Weighted clusters for the spin-1/2 Heisenberg model on the square-hexagon-dodecagon lattice, J = (0.5, 1, −1)

Spins 1/2 sit on the infinite square-hexagon-dodecagon lattice (4.6.12). Its 2D cell has twelve sites (A1 to A12), and A10(−1,1) is A10 shifted by (−1,1) cells. Each cell's 18 bonds form three symmetry classes:
class 1, J₁ = 0.5: A1–A4, A2–A3, A5–A6, A7–A9, A8–A11, A10–A12 (making dimers)
class 2, J₂ = 1: A1–A2, A3–A4, A5–A11, A6–A8, A7–A10, A9–A12 (making dimers)
class 3, J₃ = −1: A1–A5, A2–A10(−1,1), A3–A8(0,1), A4–A9, A6–A7, A11–A12(−1,0) (making dimers)
H = Σ J Sᵢ·Sⱼ counts each bond once, with ħ = 1. Bound the ground-state energy per site, e.

Bounds are rounded outwards (lower ones down, upper ones up). Unless stated otherwise, gaps and percentages come from the printed numbers.

Let c₁, c₂, c₃ be the means of ⟨S·S⟩ over each class. Then e = 0.25 c₁ + 0.5 c₂ − 0.5 c₃. Adding angular momenta shows c₂ ≥ −3/4 on a bond, −c₃ ≥ −1/4 on a bond and c₁ + c₂ ≥ −1 on a two-arm star (A1, A2, A4). Multiplying by 0.25, 0.5 and 0.25 and summing gives e ≥ −0.5625.

Any state bounds e from above. These repeat a unit along the given cell vectors, perhaps with commuting or disjoint gates on top, so that interval arithmetic can evaluate them on the infinite lattice.
optimized unit | repeated by | e ≤
24 unentangled spins | (1,0) (1,−2) | −0.2813
24 spins with 36 commuting gates exp(−iθSᶻSᶻ), one a bond, in local axes | (1,0) (1,−2) | −0.3870
one 12-site cluster | (1,0) (0,1) | −0.4215
one 12-site cluster joined by three 4-site gates | (1,0) (0,1) | −0.4361

For Anderson's cluster bound, spread one cell's total couplings, 3 for c₁, 6 for c₂ and −6 for c₃, over the matching terms in a cluster, to make an operator W. Averaged over its symmetry copies, ⟨W⟩ = 12e in the ground state, so e ≥ λ/12 for its lowest eigenvalue λ. The weights can be tuned, and other terms added with weights that cancel over equivalent places, since neither changes that average. These are six of 48 clusters tried with tuned weights, each the best trade-off of bound and simplicity in its size range, except V, picked as a weaker contrast:
I, a class-3 bond with its four neighbours: A1, A5, A4, A6, A2, A11
II, A1 with its three neighbours and four further sites: A1, A4, A5, A2, A3, A6, A10(−1,1), A11
III, A1 with its three neighbours and seven further sites: A1, A4, A5, A2, A3, A9, A6, A10(−1,1), A11, A7, A12
IV, a class-3 bond with its four neighbours and six further sites: A1, A5, A4, A6, A2, A11, A3, A8, A7, A9, A12(−1,0), A10(−1,1)
V, a hexagon with its six neighbours: A1, A4, A9, A7, A6, A5, A2, A3, A8, A10, A11, A12
VI, a square with its four neighbours and eight further sites: A1, A2, A3, A4, A5, A9, A8(0,1), A10(−1,1), A6, A7, A11(0,1), A12(−1,1), A11, A12, A6(0,1), A7(−1,1)

The table has certified lower bounds on e, with the number of free weights in brackets. The gap is from a row's best bound to the best trial state's energy, relative to that energy's magnitude, 0.4361.
cluster | sites | bonds by class | equal weights | tuned weights | added pair terms | added four-site terms | gap | seconds
I | 6 | 2+2+1 | −0.4669 | none free | none free | none free | 7.1% | <0.1
II | 8 | 3+3+2 | −0.4683 | −0.4570 (5) | −0.4548 (13) | −0.4543 (49) | 4.2% | 0.3
III | 11 | 4+4+4 | −0.4655 | −0.4519 (9) | −0.4464 (36) | not run | 2.4% | 3
IV | 12 | 5+4+5 | −0.4740 | −0.4492 (5) | −0.4439 (16) | not run | 1.8% | 0.7
V | 12 | 6+6+3 | −0.4603 | −0.4581 (1) | none free | none free | 5.0% | 0.3
VI | 16 | 6+6+6 | −0.4662 | −0.4468 (3) | −0.4448 (11) | not run | 2.0% | 29
On IV, tuned weights close 65% of the gap from −0.4740 and added pair terms 14%. The 11 sites of III beat the 12 of V by 0.0117.

Number the sites of IV from 1 to 12. Each row's terms share its weight evenly.
for | terms | equal weight | mean in a ground state of that W | tuned weight
c₁ | 1–3, 2–4 | 1.2 | −0.182 | 1.89
c₁ | 5–7, 6–8 | 1.2 | −0.186 | 1.05
c₁ | 9–10 | 0.6 | −0.683 | 0.06
c₂ | 1–5, 2–6 | 3 | −0.638 | 4.67
c₂ | 3–7, 4–8 | 3 | −0.676 | 1.33
c₃ | 1–2 | −1.2 | 0.122 | −2.88
c₃ | 3–10, 4–9 | −2.4 | 0.137 | −1.04
c₃ | 5–12, 6–11 | −2.4 | 0.175 | −2.08
Equal weights let c₁ be −0.683 on 9–10 but −0.182 on the equivalent 1–3. Tuning gives these two terms the weights 0.060 and 0.95, and both means become −0.251 in a mixture of the tuned W's lowest states. For total Sᶻ = 0, 1, 2, 3, 4, W's lowest levels are −5.3915, −5.3915, −5.3883, −4.7723, −4.0617, and no other sector goes below the least of them. With these rounded weights, interval Cholesky factorization proves W ≥ −5.3916, so e ≥ −0.4493. The table's −0.4492 comes from a separate certificate, with the weights tuned to seven decimals.

That optimum still tells apart operators that the lattice makes equivalent. Added terms equalize the sets (a), (b) and (c) in turn, each the best of up to four tried, using six of the eleven further free weights.
set | added terms | mean just before its turn | weight
(a) | S·S on 1–4, 2–3 | −0.102 | −0.27
(a) | S·S on 1–10, 2–9 | −0.079 | 0.6
(a) | S·S on 3–9, 4–10 | −0.025 | 0.08
(a) | S·S on 7–12, 8–11 | −0.185 | −0.41
(b) | S·S on 1–9, 2–10 | −0.013 | −0.16
(b) | S·S on 3–4 | 0.054 | 0.16
(c) | S·S on 1–8, 2–7 | 0.073 | −0.34
(c) | S·S on 3–12, 4–11 | 0.091 | 0.19
(c) | S·S on 5–10, 6–9 | 0.084 | 0.15
The eight earlier weights are now 1.84, 1.16, 0, 5.78, 0.22, −3.1, −0.03, −2.87. With this rounding, W ≥ −5.3332, so e ≥ −0.4445, a gain of 0.0048. With unrounded weights, the three steps bring 85.7%, 9.7% and 4.6% of the gain. The table's −0.4439 comes from a separate certificate, with all 16 free weights tuned to seven decimals.

The best lower bound is the table's entry for IV with added pair terms, whose certificate isn't printed. So −0.4439 ≤ e ≤ −0.4361, which is 0.1548 to 0.1626 below the unentangled state's −0.2813. Diagonalizing 12 sites with periods (1,0) (0,1) gives an uncertified −0.4390.
uncertified mean | optimum of cluster IV | best trial state | difference × coefficient in e
c₁ | −0.2386 | −0.2147 | 0.0060
c₂ | −0.6264 | −0.6497 | −0.0117
c₃ | 0.1421 | 0.1153 | 0.0134
The last column adds up to 0.0077, which differs from cluster IV's gap of 0.0078 owing to rounding.

Retuning cluster IV, without added terms, at other values of J₃ gives these bounds, beside its uncertified means:
J₃ | e ≥ | c₁ | c₂ | c₃
−1.75 | −0.5163 | −0.24 | −0.57 | 0.20
−1.5 | −0.4923 | −0.25 | −0.58 | 0.19
−1.25 | −0.4698 | −0.25 | −0.60 | 0.17
−0.75 | −0.4313 | −0.25 | −0.64 | 0.13
−0.5 | −0.4170 | −0.25 | −0.66 | 0.10
0 | −0.4041 | −0.25 | −0.68 | 0.00
Used as a trial state at another J₃, the original ground state has energy e + (0.5 c₃)(J₃ + 1), which can't be below that row's bound. Since e ≤ −0.4361, J₃ = −0.5 gives c₃ ≥ (−0.4170 + 0.4361)/0.25 ≥ 0.076 and J₃ = −1.75 gives c₃ ≤ (−0.5163 + 0.4361)/(−0.375) ≤ 0.214.